Exactly solvable pieces for the spin-1/2 Heisenberg model on the line graph of the tungsten carbide net, J = (1/3, 1/4, 1)

Spins 1/2 sit on the infinite line graph of the tungsten carbide net (a site on each of its bonds, with two sites joined if those bonds meet). Its 3D cell has six sites (A1 to A6), and A2(0,0,1) is A2 shifted by (0,0,1) cells. Each cell's 30 bonds form three symmetry classes:
class 1, J₁ = 1/3: A1–A2, A1–A2(0,0,1), A3–A5, A3–A5(0,0,−1), A4–A6, A4–A6(0,0,−1) (making chains)
class 2, J₂ = 1/4: A1–A3, A1–A3(1,0,1), A1–A4, A1–A4(1,1,1), A2–A5, A2–A5(1,0,−1), A2–A6, A2–A6(1,1,−1), A3–A6, A3–A6(0,1,−1), A4–A5, A4–A5(0,−1,−1) (making a connected net)
class 3, J₃ = 1: A1–A5, A1–A5(1,0,0), A1–A6, A1–A6(1,1,0), A2–A3, A2–A3(1,0,0), A2–A4, A2–A4(1,1,0), A3–A4, A3–A4(0,1,0), A5–A6, A5–A6(0,1,0) (making sheets)
H = Σ J Sᵢ·Sⱼ counts each bond once, with ħ = 1. Bound the ground-state energy per site, e.

Decimal bounds are rounded outwards (lower ones down, upper ones up). Gaps and percentages come from the printed numbers.

Let cₖ be the mean of ⟨S·S⟩ over class k. The classes have 1, 2 and 2 bonds per site, so e = (1/3)c₁ + (1/2)c₂ + 2c₃. An operator inequality on a small piece, averaged over its symmetry copies, constrains c₁, c₂ and c₃ in any state. Minimizing e under such constraints gives a lower bound. A piece's sites are numbered as listed, and a sum of spins shares its letter with its quantum number.

Single bonds allow −3/4 ≤ c₁, c₂, c₃ ≤ 1/4, so e ≥ −17/8, with the optimum c = (−3/4, −3/4, −3/4).

Stars.
(a) On the four-arm star {A1, A5, A6, A5(1,0,0), A6(1,1,0)}, K = S₂+S₃+S₄+S₅ and T = S₁+K give S₁·K = (1/2)T(T+1) − (1/2)K(K+1) − 3/8, with minimum −3/2 at (K, T) = (2, 3/2) (next −1 at (1, 1/2), then 0 at (0, 1/2)). Its four bonds of class 3 give 4c₃ ≥ −3/2, which the last optimum's −3 violates.
(b) On the six-arm star {A1, A2, A5, A6, A2(0,0,1), A5(1,0,0), A6(1,1,0)}, K = S₂+…+S₇ and T = S₁+K give S₁·K = (1/2)T(T+1) − (1/2)K(K+1) − 3/8, with minimum −2 at (K, T) = (3, 5/2) (next −3/2 at (2, 3/2), then −1 at (1, 1/2)). Its bonds 1–2, 1–5 (class 1) and 1–3, 1–4, 1–6, 1–7 (class 3) give 2c₁ + 4c₃ ≥ −2, which the last optimum's −9/2 violates.
(c) On the eight-arm star {A1, A3, A4, A5, A6, A5(1,0,0), A3(1,0,1), A6(1,1,0), A4(1,1,1)}, K = S₂+…+S₉ and T = S₁+K give S₁·K = (1/2)T(T+1) − (1/2)K(K+1) − 3/8, with minimum −5/2 at (K, T) = (4, 7/2) (next −2 at (3, 5/2), then −3/2 at (2, 3/2)). Its bonds 1–2, 1–3, 1–7, 1–9 (class 2) and 1–4, 1–5, 1–6, 1–8 (class 3) give 4c₂ + 4c₃ ≥ −5/2, which the last optimum's −6 violates.
By (a), (b) and (c), e = (5/24)(4c₃) + (1/6)(2c₁ + 4c₃) + (1/8)(4c₂ + 4c₃) ≥ −5/16 − 1/3 − 5/16 = −23/24, now at c = (−1/4, −1/4, −3/8).

Simplices.
(d) On the triangle {A1, A5, A6}, T = S₁+S₂+S₃ gives S₁·S₂ + S₁·S₃ + S₂·S₃ = (1/2)T(T+1) − 9/8, with minimum −3/4 at T = 1/2 (next 3/4 at 3/2). Its three bonds of class 3 give 3c₃ ≥ −3/4, which the last optimum's −9/8 violates.
(e) On the 5-site simplex {A1, A3, A4, A5, A6}, T = S₁+…+S₅ gives (the sum of all pairs' products among S₁, S₂, S₃, S₄, S₅) = (1/2)T(T+1) − 15/8, with minimum −3/2 at T = 1/2 (next 0 at 3/2, then 5/2 at 5/2). Its bonds 2–4, 3–5 (class 1), 1–2, 1–3, 2–5, 3–4 (class 2) and 1–4, 1–5, 2–3, 4–5 (class 3) give 2c₁ + 4c₂ + 4c₃ ≥ −3/2, which the last optimum's −3 violates.
The new optimum also rests on a piece of an earlier kind.
(f) On the two-arm star {A1, A2, A2(0,0,1)}, K = S₂+S₃ and T = S₁+K give S₁·K = (1/2)T(T+1) − (1/2)K(K+1) − 3/8, with minimum −1 at (K, T) = (1, 1/2) (next 0 at (0, 1/2), then 1/2 at (1, 3/2)). Its two bonds of class 1 give 2c₁ ≥ −1, which the last optimum's −1/2 satisfies.
By (f), (d) and (e), e = (1/24)(2c₁) + (1/2)(3c₃) + (1/8)(2c₁ + 4c₂ + 4c₃) ≥ −1/24 − 3/8 − 3/16 = −29/48, now at c = (−1/2, 1/8, −1/4).

Complete multipartite pieces gain nothing, as c = (−1/2, 1/8, −1/4) still satisfies all 17 inequalities kept for these pieces, which aren't listed here.

Pieces with weighted inner bonds.
(g) On the 7-site piece {A1, A2, A5, A6, A2(0,0,1), A5(1,0,0), A6(1,1,0)}, K = S₂+S₃+S₄, L = S₅+S₆+S₇, M = K+L and T = S₁+M give 3S₁·M + S₅·S₆ + S₅·S₇ + S₆·S₇ + S₂·S₃ + S₂·S₄ + S₃·S₄ = (3/2)T(T+1) − (3/2)M(M+1) + (1/2)L(L+1) + (1/2)K(K+1) − 27/8, with minimum −9/2 at (K, L, M, T) = (1/2, 1/2, 1, 1/2), (1/2, 3/2, 2, 3/2) and (3/2, 3/2, 3, 5/2) (next −3 at (1/2, 3/2, 1, 1/2) and (3/2, 3/2, 2, 3/2)), up to swapping like groups of sites. Its two class-1, four class-2 and six class-3 bonds, counted with their weights, give 6c₁ + 4c₂ + 14c₃ ≥ −9/2, which the last optimum's −6 violates.
(h) On the 9-site piece {A1, A3, A4, A5, A6, A5(1,0,0), A3(1,0,1), A6(1,1,0), A4(1,1,1)}, K = S₂+S₃+S₄+S₅, L = S₆+S₇+S₈+S₉, M = K+L and T = S₁+M give 2S₁·M + S₆·S₇ + S₆·S₈ + S₆·S₉ + S₇·S₈ + S₇·S₉ + S₈·S₉ + S₂·S₃ + S₂·S₄ + S₂·S₅ + S₃·S₄ + S₃·S₅ + S₄·S₅ = T(T+1) − M(M+1) + (1/2)L(L+1) + (1/2)K(K+1) − 15/4, with minimum −4 at (K, L, M, T) = (0, 1, 1, 1/2) and (1, 1, 2, 3/2) (next −3), up to swapping like groups of sites. Its four class-1, eight class-2 and eight class-3 bonds, counted with their weights, give 4c₁ + 12c₂ + 12c₃ ≥ −4, which the last optimum's −7/2 satisfies.
By (d), (g) and (h), e = (8/21)(3c₃) + (1/28)(6c₁ + 4c₂ + 14c₃) + (5/168)(4c₁ + 12c₂ + 12c₃) ≥ −2/7 − 9/56 − 5/42 = −95/168, now at c = (−1/7, −1/28, −1/4).

Trial states give upper bounds.
Point the spins in a plane, with A1 at 0°, A2 at 180°, A3 at 60°, A4 at 300°, A5 at 240°, A6 at 120° in every cell. Then c₁ = (1/4)cos 180°, c₂ = (1/4)cos 60° and c₃ = (1/4)cos 120°, so e ≤ −13/48 < −0.2708.
Put A2, A5 and A6 down and A1, A3 and A4 up in every cell. Then 6 of 6, 4 of 12 and 8 of 12 bonds are antiparallel, so c = (−1/4, 1/12, −1/12) and e ≤ −5/24 < −0.2083.
On each antiparallel bond of class 3, with i up and j down, now apply exp(−2iθ SˣᵢSʸⱼ), and write s = sin θ, u = cos θ. These gates commute, and a partner of spin S shortens a site's mean spin by u^(2S). Summing 2S over a site's partners gives m = 4 (A1, A2) and 2 (A3, A4, A5, A6). With g = uᵐ⁻¹, a gated bond's ⟨S·S⟩ is multiplied by gᵢgⱼ + s(gᵢ + gⱼ), and any other's by u^(2S) for each partner that its ends don't share:
  c₁ = −(1/6)u⁴ − (1/12)u⁸
  c₂ = −(1/12)u⁴ + (1/6)u⁶
  c₃ = (1/12)u² − (1/6)u⁴ − (1/6)su − (1/6)su³
At s = 0.4, c ≈ (−0.1591, 0.0400, −0.1600) and e ≤ −0.3530.
Or isolate the bond {A1, A2} and the bonds {A3, A4} and {A5, A6}, repeated in every cell. Rotation-averaged ground states make all other bonds vanish. So e ≤ (−1/4 − 2 × 3/4)/6 = −7/24 < −0.2916.

Each row keeps the pieces above it, except in the last column. Gaps run from the exact fractions above to the −0.3530 of the gated state, relative to its magnitude.
pieces added | inequalities kept for these pieces (the strongest for each left side) | e ≥ | gap | e ≥ from these and single bonds
single bonds | 6 | −2.1250 | 502% | −2.1250
stars | 21 | −0.9584 | 171% | −0.9584
simplices | 6 | −0.6042 | 71% | −0.6250
complete multipartite pieces | 17 | −0.6042 | 71% | −1.2917
pieces with weighted inner bonds | 297 | −0.5655 | 60% | −0.5655
The last column also rests on:
  c₁ + 4c₂ + 4c₃ ≥ −7/4, from equal weights on the triangular bipyramid {A3, A4, A5, A1, A2}
  6c₃ ≥ −3/2, from weights 1 (1–2, 1–3, 1–4, 1–5, 2–3, 4–5) on the bow tie {A1, A5, A6, A5(1,0,0), A6(1,1,0)}
  for simplices, e = (1/12)c₁ + (1/2)(3c₃) + (1/8)(2c₁ + 4c₂ + 4c₃) ≥ −1/16 − 3/8 − 3/16 = −5/8
  for complete multipartite pieces, e = (5/6)(−c₂) + (2/3)c₃ + (1/3)(c₁ + 4c₂ + 4c₃) ≥ −5/24 − 1/2 − 7/12 = −31/24
  for pieces with weighted inner bonds, e = (4/21)(6c₃) + (1/28)(6c₁ + 4c₂ + 14c₃) + (5/168)(4c₁ + 12c₂ + 12c₃) ≥ −2/7 − 9/56 − 5/42 = −95/168
Of the inequalities kept in all rows together, 331 aren't printed above, as no bound in the table needs them.

So −0.5655 ≤ e ≤ −0.3530. The gated state leaves slack 0.2700 in (d), 1.4654 in (g) and 1.9236 in (h). Multiplied by 8/21, 1/28 and 5/168, that is 48%, 25% and 27% of the gap of 0.2125. With e ≤ −0.3530, single bonds and the lettered inequalities force c₁ ≥ −0.500; c₂ ≥ −0.265; −0.250 ≤ c₃ ≤ −0.082.

Varying J₂ alone also uses:
  8c₂ + 2c₃ ≥ −5/2, from weights 2 (1–2, 1–3, 1–4, 1–5) and 1 (2–3, 4–5) on the bow tie {A1, A3, A4, A3(1,0,1), A4(1,1,1)}
  4c₁ + 10c₃ ≥ −7/2, from weights 2 (1–2, 1–3, 1–4, 1–5, 1–6, 1–7) and 1 (4–5, 6–7) on the 7-site piece {A1, A2, A2(0,0,1), A5, A6, A5(1,0,0), A6(1,1,0)}
  12c₂ + 8c₃ ≥ −4, from weights 2 (1–2, 1–3, 1–4, 1–5, 1–6, 1–7, 1–8, 1–9) and 1 (2–3, 4–5, 6–7, 8–9) on the four-triangle windmill {A1, A3, A6, A4, A5, A5(1,0,0), A4(1,1,1), A3(1,0,1), A6(1,1,0)}
  8c₂ + 12c₃ ≥ −4, from weights 2 (1–2, 1–3, 1–4, 1–5, 1–6, 1–7, 1–8, 1–9) and 1 (2–3, 4–5, 6–7, 8–9) on the four-triangle windmill {A1, A3, A4, A5, A6, A5(1,0,0), A6(1,1,0), A3(1,0,1), A4(1,1,1)}
  4c₁ + 20c₂ + 20c₃ ≥ −7, from weights 4 (1–2, 1–3, 1–4, 1–5, 1–6, 1–7, 1–8, 1–9) and 1 (2–3, 2–4, 2–5, 3–4, 3–5, 4–5, 6–7, 6–8, 6–9, 7–8, 7–9, 8–9) on the 9-site piece {A1, A3, A4, A5, A6, A5(1,0,0), A3(1,0,1), A6(1,1,0), A4(1,1,1)}
The bound is then a broken line:
J₂ | optimal c | e ≥
0 to 1/9 | (−1/4, 1/8, −1/4) | −7/12 + (1/4)J₂
1/9 to 1/2 | (−1/7, −1/28, −1/4) | −23/42 − (1/14)J₂
1/2 to 17/18 | (1/8, −1/8, −1/4) | −11/24 − (1/4)J₂
17/18 to 13/12 | (1/4, −1/5, −1/5) | −19/60 − (2/5)J₂
13/12 to 5/4 | (1/8, −1/4, −1/8) | −5/24 − (1/2)J₂
5/4 to 2 | (1/20, −3/10, −1/20) | −1/12 − (3/5)J₂